Sharing the kinetic energy among the terms of the potential −1/r^(3/2) + r⁴ in two dimensions

In the continuum in two dimensions, H = −∇² + V(r) (ħ = 1, mass ½), with V(r) = −1/r^(3/2) + r⁴. Bound the lowest level E for |m| = 1, |m| = 2 and |m| = 4 by splitting H into two one-term problems. Errors, in brackets, are relative to the kinetic energy.

Bounds are rounded outwards (lower ones down, upper ones up), and the scaled levels ε are rounded down. Errors come from the printed numbers.

Give each term a share x of T = −∇². The lowest level of a sum is at least the sum of the lowest levels, which by scaling are ε/x³ for −1/r^(3/2) and x^(2/3) ε for r⁴. Each ε is the level for coefficients of unit size. It depends on λ, where the centrifugal term is (λ² − ¼)/r². Validated node counts bound ε from below. The best shares make ⟨T⟩ equal in the pieces' own ground states. Next, λ²/r² can have its own shares y, so that a piece's kinetic part is proportional to x(−d²/dr² − 1/(4r²)) + yλ²/r², and its own λ is λ√(y/x). The best y make the pieces agree on ⟨1/r²⟩ too. Moments are uncertified, as is a piece's slack, which is its energy in the true state minus its lowest level. Errors are measured from the middle of the true level's interval.

For |m| = 1, λ = 1, and the true level has 3.9455 < E < 3.9456, ⟨T⟩ ≈ 4.08 and ⟨1/r²⟩ ≈ 2.15. With ε = −0.0178006 and 5.39422, equal shares give −0.142 + 3.398, or E ≥ 3.25 (17%), and ⟨T⟩ ≈ 0.854 and 4.53. Shares 0.337 and 0.663 give −0.465 + 4.101, or E ≥ 3.63 (7.7%), with ⟨T⟩ ≈ 4.14 and 4.12, and ⟨1/r²⟩ ≈ 3.10 and 1.90. With both kinds of share:
term | x | y | own λ | ε | level | ⟨1/r²⟩ | share of slack
−1/r^(3/2) | 0.078 | 0.49 | 2.5064 | −0.000194407 | −0.4097 | 2.20 | 86%
r⁴ | 0.922 | 0.51 | 0.74374 | 4.56094 | 4.3206 | 2.20 | 14%
This sums to E ≥ 3.910 (0.87%), so y removes 89% of the error. The radial function r exp(−½(r/b)²) has ⟨H⟩ ≈ 2/b² − 0.906402/b^(3/2) + 6b⁴. At b = 0.702 that is 4.0584 − 1.5410 + 1.4571, so E ≤ 3.975 (0.72%).

For |m| = 2, λ = 2, and the true level has 7.99528 < E < 7.99529, ⟨T⟩ ≈ 6.21 and ⟨1/r²⟩ ≈ 1.00. With ε = −0.000628446 and 8.92808, equal shares give −0.005 + 5.624, or E ≥ 5.61 (38%), and ⟨T⟩ ≈ 0.0302 and 7.50. Shares 0.132 and 0.868 give −0.273 + 8.124, or E ≥ 7.85 (2.3%), with ⟨T⟩ ≈ 6.21 and 6.24, and ⟨1/r²⟩ ≈ 1.32 and 0.979. With both kinds of share:
term | x | y | own λ | ε | level | ⟨1/r²⟩
−1/r^(3/2) | 0.018 | 0.17 | 6.1464 | −0.00000140093 | −0.24021 | 1.00
r⁴ | 0.982 | 0.83 | 1.8387 | 8.33029 | 8.23002 | 1.01
This sums to E ≥ 7.9898 (0.088%), so y removes 96% of the error. The radial function r² exp(−½(r/b)^2.3) has ⟨H⟩ ≈ 4.013018/b² − 0.6826813/b^(3/2) + 6.56231b⁴. At b = 0.804 that is 6.20810 − 0.94697 + 2.74209, so E ≤ 8.0033 (0.13%).

For |m| = 4, λ = 4, and the true level has 16.44986 < E < 16.44987, ⟨T⟩ ≈ 11.5 and ⟨1/r²⟩ ≈ 0.558. With ε = −0.0000155487 and 17.0776, equal shares give −0.0001 + 10.76, or E ≥ 10.7 (50%), and ⟨T⟩ ≈ 0.000746 and 14.3. Shares 0.0448 and 0.9552 give −0.1729 + 16.5637, or E ≥ 16.390 (0.52%), with ⟨T⟩ ≈ 11.6 and 11.6, and ⟨1/r²⟩ ≈ 0.666 and 0.556. With both kinds of share:
term | x | y | own λ | ε | level | ⟨1/r²⟩
−1/r^(3/2) | 0.0047 | 0.0518 | 13.279 | −0.000000016435 | −0.15830 | 0.558
r⁴ | 0.9953 | 0.9482 | 3.9042 | 16.6594 | 16.60716 | 0.558
This sums to E ≥ 16.4488 (0.0093%), so y removes 98% of the error. The radial function r⁴ exp(−½(r/b)^2.4) has ⟨H⟩ ≈ 7.781485/b² − 0.46871/b^(3/2) + 12.19089b⁴. At b = 0.821 that is 11.54453 − 0.63007 + 5.53870, so E ≤ 16.4532 (0.029%).